Weighted cluster bounds for the spinless t–V model on a chain with four-rings and six sites per cell at n = 1/2

Spinless fermions move on an infinite one-dimensional lattice with sites A, B, C, D, E and F in each cell. Each cell's bonds, with the far end's cell offset in brackets, are of three types:
  α: A–B, A–D, B–F, D–F
  β: A–C, E–F
  γ: C–E(1)
Coordination numbers are 3 for A and F, and 2 for B, C, D and E.

  H = Σ_bonds [−t T_ij + V q_i q_j],

with T_ij = c†_i c_j + h.c. and q_i = n_i − ½. Here t = 1 and V = 3. There are n = 1/2 fermions per site, or 3 per cell, and e is the ground-state energy per site. How well do clusters of 2 to 14 sites bound e from below?

Bounds are rounded outwards (lower ones down, upper ones up). Unless stated otherwise, gaps and percentages come from the printed numbers.

Single bonds. First write H as a sum of two-site operators h.
  α, 4 per cell (1 = A, 2 = B): h = −T_12 + 3 q_1 q_2. With N = 0 to 2 fermions the lowest levels are 0.75, −1.75 and 0.75.
  β, 2 per cell (1 = A, 2 = C): the same h as α.
  γ, 1 per cell (1 = C, 2 = E): the same h as α.
The minima add, so e ≥ [4 × (−1.75) + 2 × (−1.75) − 1.75]/6 ≥ −2.0417.

Upper bounds come from trial states. Uncorrelated sites, filled at random, have energy 0. A Hartree–Fock state in a doubled cell (densities that differ by up to 0.87 on equivalent sites) gives e ≤ −1.115006. A matrix-product state of bond dimension 16 gives e ≤ −1.118896. A gap is the distance from a lower bound to −1.118896, relative to the energy 1.118896 gained over the uncorrelated sites.

Anderson's clusters. Averaging a ground state over the lattice's symmetries keeps its energy and gives equivalent terms equal means. The equivalent sites are A ~ F, B ~ D and C ~ E. So if a cluster operator h has the same total coefficient, for each type of term, as one cell of H, then 6e = ⟨h⟩, which is at least the lowest level λ of h over all sectors of particle number. Particle–hole symmetry makes a chemical potential unnecessary. A cluster's means refer to the lowest state of h, or to a mixture if there are several. Several clusters (I, II, …) may share h, and then their λ add. In equal sharing, each of them counts once for every symmetric copy that it has per cell. The table gives the lower bound on e when each total is shared equally, and when the shares are optimized. Sites are named by position, so B1 is site B of cell 1.
row | sites | shape | bonds | largest sector | equal weights | optimized | gap | seconds
(a) | A0 B0 C0; A0 C0 E1 | path; path | 1α 1β; 1β 1γ | 3 | −1.542846 | −1.532954 | 37% | <0.1
(b) | A0 C0 E1; A0 B0 F0 | path; path | 1β 1γ; 2α | 3 | −1.414817 | −1.414817 | 26% | <0.1
(c) | A0 B0 C0 E1 | path | 1α 1β 1γ | 6 | −1.532954 | −1.532954 | 37% | <0.1
(d) | A0 B0 C0 D0 E1 | tree | 2α 1β 1γ | 10 | −1.201521 | −1.201521 | 7.4% | <0.1
(e) | A0 B0 C0 D0 F0 E1 | 4-ring, two dangling sites | 4α 1β 1γ | 20 | −1.183128 | −1.138363 | 1.7% | <0.1
(f) | A0 B0 C0 D0 E0 F0 E1 | 4-ring, three dangling sites | 4α 2β 1γ | 35 | −1.170859 | −1.135906 | 1.5% | <0.1
(g) | C0 A1 B1 C1 D1 E1 F1 E2 | 4-ring, four dangling sites | 4α 2β 2γ | 70 | −1.131790 | −1.131790 | 1.2% | <0.1
(h) | A0 B0 C0 D0 F0 B1 D1 E1 F1 | 4-ring, five dangling sites | 6α 2β 1γ | 126 | −1.155805 | −1.124352 | 0.49% | 0.1
(i) | A0 C0 A1 B1 C1 D1 E1 F1 E2 | 4-ring, five dangling sites | 4α 3β 2γ | 126 | −1.166663 | −1.121306 | 0.22% | 0.2
(j) | A0 B0 C0 D0 F0 A1 B1 D1 E1 F1 | two 4-rings | 8α 2β 1γ | 252 | −1.160534 | −1.122473 | 0.32% | 0.1
(k) | A0 B0 C0 D0 E0 F0 A1 B1 C1 D1 E1 F1 | two 4-rings, two dangling sites | 8α 4β 1γ | 924 | −1.162713 | −1.120924 | 0.18% | 0.5
(l) | C0 A1 B1 C1 D1 E1 F1 A2 B2 C2 D2 E2 F2 E3 | two 4-rings, four dangling sites | 8α 4β 3γ | 3432 | −1.131018 | −1.119582 | 0.061% | 2
With equal weights (c), (h), (i), (j) and (k) each lose to some smaller cluster. Optimized, (h) with 9 sites beats every equal-weight row.

Number the sites as listed, from 1. Row (a) has bonds α 12, β 13 in I and β 12, γ 23 in II. Its optimized weights round to
  h on I = −4 T_12 − 1.6 T_13 + 12 q_1 q_2 + 4.8 q_1 q_3.
  h on II = −0.4 T_12 − T_23 + 1.2 q_1 q_2 + 3 q_2 q_3.
With 0, 1, 2, … fermions the lowest levels are about 4.20, −7.358, −7.358, 4.20 on I; 1.05, −1.840, −1.840, 1.05 on II. The proved minima give e ≥ [−7.358175 − 1.839544]/6 ≥ −1.532954.

Row (e) has bonds α 12 14 25 45, β 13, γ 36. Its optimized weights round to
  h = −2.59(T_12 + T_14)/2 − 1.41(T_25 + T_45)/2 − 2 T_13 − T_36 + 12.58(q_1 q_2 + q_1 q_4)/2 − 0.58(q_2 q_5 + q_4 q_5)/2 + 6 q_1 q_3 + 3 q_3 q_6.
The levels are about 5.25, −5.18, −6.830, −6.830, −6.830, −5.18, 5.25. The proved minimum gives e ≥ −6.830378/6 ≥ −1.138397. A separate certificate, not shown, has less rounded coefficients, and its own minimum over all particle numbers gives −1.138363.

Row (i) has bonds α 34 36 48 68, β 12 35 78, γ 27 59. In its certificate, h is the sum over rows of the coefficient times the average of the operators.
operators | equal share | mean at equal shares (uncertified) | optimized coefficient, rounded
T_ij on α bonds, total −4:
  T_34, T_36 | 1/2 | 0.38 | −1.98
  T_48, T_68 | 1/2 | 0.34 | −2.02
T_ij on β bonds, total −2:
  T_12 | 1/3 | 0.83 | −0.34
  T_35 | 1/3 | 0.25 | −0.5
  T_78 | 1/3 | 0.35 | −1.16
T_ij on γ bonds, total −1:
  T_27 | 1/2 | 0.30 | −0.5
  T_59 | 1/2 | 0.74 | −0.5
q_i q_j on α bonds, total 12:
  q_3 q_4, q_3 q_6 | 1/2 | −0.20 | 4.35
  q_4 q_8, q_6 q_8 | 1/2 | −0.19 | 7.65
q_i q_j on β bonds, total 6:
  q_1 q_2 | 1/3 | −0.23 | −0.15
  q_3 q_5 | 1/3 | −0.14 | 3.2
  q_7 q_8 | 1/3 | −0.20 | 2.95
q_i q_j on γ bonds, total 3:
  q_2 q_7 | 1/2 | −0.13 | 3.28
  q_5 q_9 | 1/2 | −0.24 | −0.28
The levels are about 5.25, −1.21, −5.19, −6.697, −6.728, −6.728, −6.697, −5.19, −1.21, 5.25. The proved minimum gives e ≥ −6.727858/6 ≥ −1.121310. A separate certificate with less rounded coefficients gives −1.121306. Equal weights let ⟨T_12⟩ exceed ⟨T_35⟩ by 0.58, and the optimum brings both to about 0.35.

Reweighting (i) gains 0.045357, or 95% of its gap at equal weights. By the unrounded bounds of separate runs, reweighting only q_i q_j gives 84% of that gain and only T_ij gives 73%.

Result: −1.119582 ≤ e ≤ −1.118896, a gap of 0.061%. The lower bound comes from row (l), by a separate certificate that is not shown.